Stability against breakup of charges (+4, −1, −1, −1) of masses (3, 3, 2, 1)

Four point charges move in continuous three-dimensional space, with H = Σ pᵢ²/2mᵢ + Σᵢ<ⱼ qᵢqⱼ/rᵢⱼ and ħ = 1. Particles 1 to 4 have charges +4, −1, −1, −1 and masses 3, 3, 2, 1. E is the bottom of the spectrum, at zero total momentum. Labels such as 12 name groups of particles. Is there a bound state, and by how much?

All bounds are rounded outwards (lower ones down, upper ones up). Percentages come from the printed numbers and, except the first trial function's, are rounded down.

By the HVZ theorem the continuum starts at the lowest breakup into two fragments. A trial energy proves binding only against lower bounds on those. A fragment with no attraction counts as 0, and a pair with attraction −g/r and ν = 1/mᵢ + 1/mⱼ has −g²/(2ν). Triples are bounded below by a verified local energy (Barta) or by their pairs. Upper bounds come from Gaussians or from their own breakups. Rounded outwards:
12: g = 4, ν = 2/3, energy −12
13: g = 4, ν = 5/6, energy −9.6
14: g = 4, ν = 4/3, energy −6
123: [−18.9783, −18.9402], at least 57% below its pair 12
124: [−15.9762, −15.9403], at least 32% below its pair 12
134: [−13.6201, −13.5974], at least 41% below its pair 13

The breakups are:
fragments | their charges | energy
123 + 4 | +2, −1 | [−18.9783, −18.9402]
124 + 3 | +2, −1 | [−15.9762, −15.9403]
134 + 2 | +2, −1 | [−13.6201, −13.5974]
12 + 34 | +3, −2 | −12
13 + 24 | +3, −2 | −9.6
14 + 23 | +3, −2 | −6
234 + 1 | −3, +4 | 0
The lowest is 123 + 4. If the lowest breakup has oppositely charged fragments, their 1/r tail binds them. Here every breakup is of that type. So the system is bound whatever a trial function gives.

A first trial function is exp(−Σ aᵢⱼrᵢⱼ²), with a₁₂ = 9.1, a₁₃ = 4.7, a₁₄ = 0.88 and the rest zero. Its kinetic energy is (3/2)Σaν ≈ (3/2)(9.1 × 2/3 + 4.7 × 5/6 + 0.88 × 4/3) ≈ 16.74. Each ⟨1/r⟩ is √(8/(πΩ)), where Ω is the pair's resistance in a network of conductances aᵢⱼ: Ω₁₂ = 0.1099, Ω₁₃ = 0.2128, Ω₁₄ = 1.136, Ω₂₃ = 0.3227, Ω₂₄ = 1.246, Ω₃₄ = 1.349. The potential energy is −4 × 4.814 − 4 × 3.459 − 4 × 1.497 + 2.809 + 1.430 + 1.374 ≈ −33.47. The total, about −16.73, is 12% short of −18.9783.

Sums of such Gaussians, with every aᵢⱼ locally optimized as a random search adds terms, under a growing cap on their widths, give in ball arithmetic the upper bounds U. Margins are relative, and rounded down.
Gaussians | U | margin below −18.9783 | below −18.9402 (no proof) | seconds
1 | −17.35 | −8.58% | −8.40% | 0.02
3 | −19.84 | 4.54% | 4.75% | 0.08
8 | −20.72 | 9.17% | 9.39% | 0.2
20 | −20.9899 | 10.5% | 10.8% | 0.9
60 | −21.0524 | 10.9% | 11.1% | 2.2
200 | −21.0569 | 10.9% | 11.1% | 11

U first passes −18.9783 with three Gaussians. The system is bound, by at least 2.07. A separate splitting of H into triples gives E ≥ −21.253, so the binding energy is at most 2.32.

In the last trial state (⟨1/r⟩ is rounded so as to raise the energy, and ⟨r⟩ is uncertified):
pairs | qᵢqⱼ | ⟨1/r⟩ | ⟨r⟩ | ⟨r⟩ of the pair alone
12 | −4 | 5.7581 | 0.263 | 0.250
13 | −4 | 4.3434 | 0.352 | 0.313
14 | −4 | 2.1310 | 0.730 | 0.500
23 | +1 | 3.2213 | 0.420 | –
24 | +1 | 1.8735 | 0.765 | –
34 | +1 | 1.7220 | 0.810 | –